Bounds on the magnetization curve of the mixed-spin (1/2, 1) Heisenberg antiferromagnet on a modulated kagome lattice, J = (1, 3/4, 2/3)

Spins 1/2 (A sites) and 1 (B sites) sit on an infinite kagome lattice with a periodic pattern of couplings. Its 2D cell has nine sites (A1 to A6, B1 to B3), and B3(0,−1) is B3 shifted by (0,−1) cells. Each cell's 18 bonds form three symmetry classes:
class 1, J₁ = 1: A1–B1, A2–B2, A3–B2, A4–B3, A5–B1, A6–B3 (making three-site paths)
class 2, J₂ = 3/4: A1–B3(0,−1), A2–B1, A3–B1(−1,1), A4–B2, A5–B3, A6–B2(1,0) (making three-site paths)
class 3, J₃ = 2/3: A1–A2, A1–A4(0,−1), A2–A6(−1,0), A3–A4, A3–A5(−1,1), A5–A6 (making hexagons)
H = Σ J Sᵢ·Sⱼ − h Σ Sᶻᵢ counts each bond once, with ħ = 1. Bound the ground-state energy per site e at every h ≥ 0, and the field h* at which all spins become polarized.

Decimal bounds and ranges are rounded outwards (lower ends down, upper ends up). Gaps and the trial energy's size come from the rounded bounds.

Let c₁, c₂, c₃ be the mean of ⟨S·S⟩ over each class, and m that of ⟨Sᶻ⟩, which by site letter is m = (2/3)m(A) + (1/3)m(B). Then e = (2/3)c₁ + (1/2)c₂ + (4/9)c₃ − hm. A piece with total spin T has Tᶻ ≤ T, so any rising line under its levels, plotted against T, is an operator inequality in Tᶻ. Averaged over the piece's symmetry copies, it holds for these means in any state. S₁, S₂, … are a piece's spins as listed, and a sum of spins shares its letter with its quantum number.

The bond A1–B1 has levels −1, 1/2 at T = 1/2, 3/2, so c₁ ≥ max[−1, (3/2)m(A) + (3/2)m(B) − 7/4].
The bond A1–B3(0,−1) likewise gives c₂ ≥ max[−1, (3/2)m(A) + (3/2)m(B) − 7/4].
The bond A1–A2 has levels −3/4, 1/4 at T = 0, 1, so c₃ ≥ max[−3/4, 2m(A) − 3/4].
(a) On the triangle {A1, A2, B1}, T = S₁+S₂+S₃ gives S₁·S₂ + S₁·S₃ + S₂·S₃ = (1/2)T(T+1) − 7/4. Its lowest level for each T is −7/4, −3/4, 5/4 at T = 0, 1, 2, and Tᶻ averages to 2m(A) + m(B). So
  c₁ + c₂ + c₃ ≥ max[−7/4, 2m(A) + m(B) − 7/4, 4m(A) + 2m(B) − 11/4].
(b) On the bow tie {B1, A1, A2, A5, A3(1,−1)}, K = S₂+S₃, L = S₄+S₅, M = K+L and T = S₁+M give S₁·M + S₄·S₅ + S₂·S₃ = (1/2)T(T+1) − (1/2)M(M+1) + (1/2)L(L+1) + (1/2)K(K+1) − 5/2. Its lowest level for each T is −5/2, −5/2, −1/2, 5/2 at T = 0, 1, 2, 3, and Tᶻ averages to 4m(A) + m(B). So
  2c₁ + 2c₂ + 2c₃ ≥ max[−5/2, 8m(A) + 2m(B) − 9/2, 12m(A) + 3m(B) − 13/2].
(c) On the two-arm star {B1, A1, A5}, K = S₂+S₃ and T = S₁+K give S₁·K = (1/2)T(T+1) − (1/2)K(K+1) − 1. Its lowest level for each T is −2, −1, 1 at T = 0, 1, 2, and Tᶻ averages to 2m(A) + m(B). So
  2c₁ ≥ max[−2, 2m(A) + m(B) − 2, 4m(A) + 2m(B) − 3].

Minimizing e under these, with c₁ ≤ 1/2, c₂ ≤ 1/2, c₃ ≤ 1/4, |m(A)| ≤ 1/2 and |m(B)| ≤ 1, gives a broken line:
h | optimal c₁, c₂, c₃ | optimal m(A), m(B) | e ≥
0 to 1/4 | −1, −1/2, 1/4 | 1/2, −1 | −29/36
1/4 to 7/4 | −3/4, −3/4, 1/4 | 1/4, 0 | −55/72 − (1/6)h
7/4 to 7/2 | −1/2, −1/2, 1/4 | 1/4, 1/2 | −17/36 − (1/3)h
above 7/2 | 1/2, 1/2, 1/4 | 1/2, 1 | 25/36 − (2/3)h
As e is concave in h, and its slope is at least −2/3, only the corners need proof, each by a positive combination of the inequalities:
  h = 0: e = (1/6)c₁ + (1/18)(−c₃) + (1/2)(c₁ + c₂ + c₃) ≥ −1/6 − 1/72 − 5/8 = −29/36
  h = 1/4: e = (1/18)(−c₃) + (1/2)(c₁ + c₂ + c₃) + (1/12)(2c₁ − 2m(A) − m(B)) ≥ −1/72 − 5/8 − 1/6 = −29/36
  h = 7/4: e = (1/18)(−c₃) + (1/2)(c₁ + c₂ + c₃ − 2m(A) − m(B)) + (1/12)(2c₁ − 2m(A) − m(B)) ≥ −1/72 − 7/8 − 1/6 = −19/18
  h = 7/2: e = (1/18)(−c₃) + (1/2)(c₁ + c₂ + c₃ − 4m(A) − 2m(B)) + (1/6)(c₁ − 2m(A) − m(B)) ≥ −1/72 − 11/8 − 1/4 = −59/36

Trial states give upper bounds. In the cone state the spins have azimuth 0° at A1, 0° at A2, 0° at A3, 0° at A4, 0° at A5, 0° at A6, 180° at B1, 180° at B2, 180° at B3 in every cell, and one polar angle θ. So e ≤ −(17/36) sin²θ + (25/36) cos²θ − (2/3)h cos θ, which is least at cos θ = (2/7)h, up to 1.
State 1 has B1, B2 and B3 down and the rest up: c₁ = −1/2, c₂ = −1/2, c₃ = 1/4 and m = 0, so e ≤ −17/36.
State 2 has all spins up: c₁ = 1/2, c₂ = 1/2, c₃ = 1/4 and m = 2/3, so e ≤ 25/36 − (2/3)h.

The pieces are added one at a time below. Gaps are relative to 0.472, the size of the trial energy at h = 0. The last column is what the inequalities allow once e is at most the trial energy, before that is rounded.
h | e ≥ from bonds | with (a) | with (b) | with (c) | e ≤ | gap | m over its saturated value
0 | −1.500 | −1.056 | −0.806 | −0.806 | −0.472 (state 1) | 71% | ≤ 0.50
0.5 | −1.584 | −1.056 | −0.889 | −0.848 | −0.496 (cone) | 75% | ≤ 0.58
1 | −1.667 | −1.056 | −0.973 | −0.931 | −0.567 (cone) | 77% | ≤ 0.65
1.5 | −1.750 | −1.056 | −1.056 | −1.014 | −0.686 (cone) | 69% | ≤ 0.72
2 | −1.834 | −1.223 | −1.181 | −1.139 | −0.853 (cone) | 61% | 0.04 to 0.79
2.5 | −1.917 | −1.389 | −1.327 | −1.306 | −1.067 (cone) | 51% | 0.17 to 0.86
3 | −2.056 | −1.556 | −1.494 | −1.473 | −1.329 (cone) | 31% | 0.32 to 0.93

Above h = 7/2 the lower bound equals the polarized state's energy, so h* ≤ 7/2 = 3.5. The cone is lower than that state up to h = 7/2. So h* = 7/2 exactly.